Bounds on the spread of a 2b₂ hole in cis-diazene

cis-Diazene, HNNH, is a chain H–N–N–H with dihedral angle τ (0° is cis), with its middle bond along z, lying in the yz plane when planar. It has N–H = 1.05 Å, N–N = 1.23 Å, ∠HNN = 113° and τ = 0°. Ĥ is the Coulomb Hamiltonian of 10 electrons (6 more are frozen) in 9 orbitals: 2b₂² 3a₁² 4a₁² 1b₁² 3b₂² of Hartree–Fock (RHF) in cc-pVDZ, and the 4 virtual combinations closest to the STO-3G space. Its rounded integrals define a finite-basis problem, not the continuum one. Energies are in eV, with totals counted from E(RHF) = −109.997 Eh. The Fock levels are 2b₂ −24.92 (73% on N), 3a₁ −20.37 (70% on N), 4a₁ −15.52 (100% on N), 1b₁ −14.06 (100% on N), 3b₂ −10.86 (80% on N), 1a₂ 5.81 (100% on N), 5a₁ 12.44 (61% on H), 4b₂ 17.32 (52% on H) and 5b₂ 22.88 (99% on N). Percentages are uncertified weights of orbitals on sets of like atoms and, below, of vectors in excitations i → a of the RHF determinant (only the largest are listed).

ψ is the lowest of 1402 ¹A₁ states (in C₂v). An electron is suddenly removed from 2b₂. Bound the probability F(t) that the ion is left less than t above ψ, from k Lanczos steps on the normalized hole state. Their diagonal and off-diagonal elements a_k and b_k are fixed by its first 2k energy moments (ψ comes from an untimed, verified diagonalization). Bounds are rounded outwards. Widths are taken from the printed bounds; other table entries, intermediate steps and diagnostics use unrounded values.

The 2b₂ spin orbital has occupation 0.9917, and its hole spreads over 2264 ²B₂ states with mean a₁ = 25.292, against Koopmans' 24.92. The variance, b₁² = 5.224², is 15% 3a₁ 1b₁ → 1a₂, 15% 4a₁ 1b₁ → 1a₂ and 13% 3a₁ 4a₁ → 5b₂. By Cantelli, F(17) ≤ 5.224²/(5.224² + 8.292²) ≈ 0.285 and F(41) ≥ 15.708²/(5.224² + 15.708²) ≈ 0.900.

With a₂ = 43.635 and b₂ = 14.210, the orthonormal polynomials at t = 29 are p₁ = 3.708/5.224 = 0.7098 and p₂ = (−14.635×0.7098 − 5.224)/14.210 = −1.0987. So a line at 29 can hold at most 1/(1 + 0.7098² + 1.0987²) < 0.370. It does so when the Lanczos matrix is extended to 3×3 with the diagonal element 29 − 14.210×0.7098/(−1.0987) ≈ 38.2, which gives the rounded weights 0.6137 at 22.2, 0.3689 at 29 and 0.0174 at 55.9. By the Chebyshev–Markov–Stieltjes inequalities, its weight below t, without and with that line, encloses the true one: F(29) is in [0.613, 0.983]. No gap is needed.

The chain goes on with (a, b) = (54.6, 24.6), (62.2, 31.0), …, and 32 steps take 160 ms. The table bounds F(t), and its last row the most that any cell of a fine partition of the energy axis can hold:
t | k = 1 | k = 2 | k = 4 | k = 8 | k = 16 | k = 32
17 | [0, 0.285] | [0, 0.098] | [0, 0.040] | [0, 0.025] | [0.001, 0.003] | [0.001, 0.002]
21 | [0, 0.598] | [0, 0.391] | [0, 0.302] | [0, 0.202] | [0.001, 0.092] | [0.005, 0.088]
23 | [0, 0.839] | [0, 0.791] | [0, 0.780] | [0.002, 0.736] | [0.057, 0.612] | [0.087, 0.172]
25 | [0, 0.998] | [0.051, 0.970] | [0.165, 0.941] | [0.295, 0.909] | [0.443, 0.859] | [0.622, 0.691]
27 | [0.096, 1] | [0.379, 0.979] | [0.489, 0.963] | [0.605, 0.939] | [0.713, 0.896] | [0.807, 0.870]
29 | [0.334, 1] | [0.613, 0.983] | [0.665, 0.974] | [0.732, 0.959] | [0.792, 0.936] | [0.857, 0.884]
33 | [0.685, 1] | [0.802, 0.991] | [0.820, 0.985] | [0.855, 0.976] | [0.900, 0.965] | [0.928, 0.958]
41 | [0.900, 1] | [0.907, 1] | [0.928, 0.997] | [0.945, 0.990] | [0.956, 0.982] | [0.961, 0.974]
any one line | ≤ 1 | ≤ 0.96 | ≤ 0.89 | ≤ 0.85 | ≤ 0.63 | ≤ 0.55

Diagonalization (uncertified) finds the main lines 0.086 at 20.99 (82% 4a₁ 1b₁ → 1a₂), 0.54 at 23.16 (52% 2b₂ hole), 0.087 at 25.24 (35% 4a₁ 1b₁ → 1a₂) and 0.079 at 25.64 (42% 4a₁ 3b₂ → 5a₁). The widest interval left, at t = 23, is 0.16 eV from the line at 23.16. By k = 32, at least 45% of the 2b₂ hole is provably outside its strongest line.

For each hole, the same bounds on F at a window's two ends bound the weight in it:
hole | occupation | a₁ | b₁ | k | heaviest Ritz line | window | weight in it
2b₂ | 0.992 | 25.29 | 5.22 | 32 | 0.537 at 23.16 | 21 to 25 | [0.534, 0.686]
3a₁ | 0.987 | 20.94 | 5.31 | 32 | 0.790 at 19.38 | 17 to 21 | [0.800, 0.803]
4a₁ | 0.994 | 15.78 | 7.17 | 32 | 0.849 at 13.49 | 11 to 15 | [0.848, 0.849]
1b₁ | 0.961 | 15.27 | 4.90 | 32 | 0.949 at 14.30 | 12 to 16 | [0.949, 0.950]
3b₂ | 0.987 | 11.25 | 6.53 | 32 | 0.943 at 9.78 | 8 to 12 | [0.942, 0.943]